Relaxation rate of a birth–death process with pairwise autocatalysis

A count n = 0, 1, 2, … rises by one at rate b(n) = 2 + n + 0.5n(n − 1) (inflow + division + pairwise autocatalysis) and falls by one at rate d(n) = 0.02n(n − 1)(n − 2) + 20n/(n² + 4) (three-body loss + substrate-inhibited removal). Bound the generator's gap Δ, with no cut-off on n.

Bounds are rounded outwards (lower ones down, upper ones up), and the constant B in Hardy's inequality is rounded up. Percentages come from the printed bounds.

For any observable f, the differences f(n+1) − f(n) decay under a tridiagonal matrix whose row n is −d(n), a(n) = b(n) + d(n+1), −b(n+1). Constants drop out, so its lowest level is Δ. A positive trial vector with successive ratios v(n) gives Chen's Barta-type bound Δ ≥ inf κ(n), κ = a(n) − d(n)/v(n−1) − b(n+1)v(n).
With v = 1, κ = (3n⁶ − 47n⁵ − 129n⁴ − 553n³ − 1814n² − 2460n + 3000)/[50(n² + 2n + 5)(n² + 4)], and runs 3, −1, −3.26, −4.26, −4.83, −5.25, −5.56, −5.77, −5.88, −5.87, −5.76, …. Its least value is at n = 8, and gives no bound.

From π(n+1)/π(n) = b(n)/d(n+1), the equilibrium π runs 1.2×10⁻⁷, 6.2×10⁻⁸, 3.7×10⁻⁸, 3.9×10⁻⁸, 7.0×10⁻⁸, 1.8×10⁻⁷, 5.7×10⁻⁷, 1.9×10⁻⁶, 6.3×10⁻⁶, 0.000020, 0.000057, 0.00015, 0.00037, 0.00082, 0.0017, 0.0032, 0.0057, 0.0096, 0.015, 0.022, 0.031, 0.041, …, with median 27 and peaks at 0 and 27. Hardy's inequality gives Δ ≥ 1/(4B), where B is the largest product of a tail's probability and the resistance Σ1/(πb) between it and the median. From the unrounded π, the largest on each side are 1.862×10⁻⁷ × 1.553×10⁷ for n ≤ 1 and 0.2417 × 0.1306 for n ≥ 31. So Δ ≥ 1/(4 × 2.9) ≥ 0.0862.

To force κ ≥ x, take p(n) = b(n+1)v(n) from the pivots p(n) = a(n) − x − b(n)d(n)/p(n−1). Long values of b, d and a are shown to five digits, but used unrounded:
n | b | d | a | p at x = 0.281, rounded down | at 0.283, up
0 | 2 | 0 | 6 | 5.719 | 5.717
1 | 3 | 4 | 8 | 5.62 | 5.618
2 | 5 | 5 | 3164/325 | 5.005 | 5.003
3 | 8 | 1539/325 | 12.48 | 4.629 | 4.625
4 | 12 | 4.48 | 2414/145 | 4.753 | 4.742
5 | 17 | 674/145 | 22.4 | 5.493 | 5.453
6 | 23 | 5.4 | 7908/265 | 6.949 | 6.783
7 | 30 | 1813/265 | 39.073 | 9.255 | 8.532
8 | 38 | 3856/425 | 50.198 | 12.66 | 9.506
9 | 47 | 5184/425 | 4116/65 | 17.75 | 2.732
10 | 57 | 1061/65 | 78.56 | 25.86 | −262.2
11 | 68 | 21.56 | 96.022 | 39.04 | –
12 | 80 | 5184/185 | 115.82 | 58.12 | –
13 | 93 | 35.823 | 138.08 | 80.47 | –
14 | 107 | 45.08 | 162.91 | 102.6 | –
15 | 122 | 55.910 | 12378/65 | 123.6 | –
16 | 138 | 4448/65 | 220.76 | 144 | –
17 | 155 | 82.760 | 254.02 | 164.6 | –
18 | 173 | 99.018 | 290.32 | 185.9 | –
19 | 192 | 117.32 | 329.79 | 208.3 | –
20 | 212 | 137.79 | 372.54 | 232 | –
21 | 233 | 160.54 | 418.70 | 257.1 | –
22 | 255 | 185.70 | 468.38 | – | –
As p(21) ≥ b(22), continue with v = 1. Then κ(22 + j) − 0.281 ≥ (60j⁶ + 6980j⁵ + 329339j⁴ + 7964610j³ + 101624995j² + 613814420j + 1144561656)/[1000(j² + 46j + 533)(j² + 44j + 488)] ≥ 0, so Δ ≥ 0.281. The pivot −262.2 shows that a finite block has a level at or below 0.283, so Δ ≤ 0.283.

The same two tests, with x optimized:
pivots kept | tail v | Δ ≥ | Δ ≤ | width over the best upper bound | seconds
3 | 1 | none | 1.90 | – | 0.2
5 | 1 | none | 0.555 | – | 0.2
8 | 1 | none | 0.2907 | – | 0.2
10 | 1 | none | 0.2829 | – | 0.2
13 | 1 | none | 0.28196 | – | 0.2
15 | 1 | none | 0.28191 | – | 0.2
18 | 1 | none | 0.28190 | – | 0.2

So 0.281 ≤ Δ ≤ 0.28190, a width of 0.32% of the upper bound. Hardy reaches 31% of that bound. The test function n has ⟨b⟩/Var n ≈ 394.8/25.07, about 55.9 times that bound (uncertified).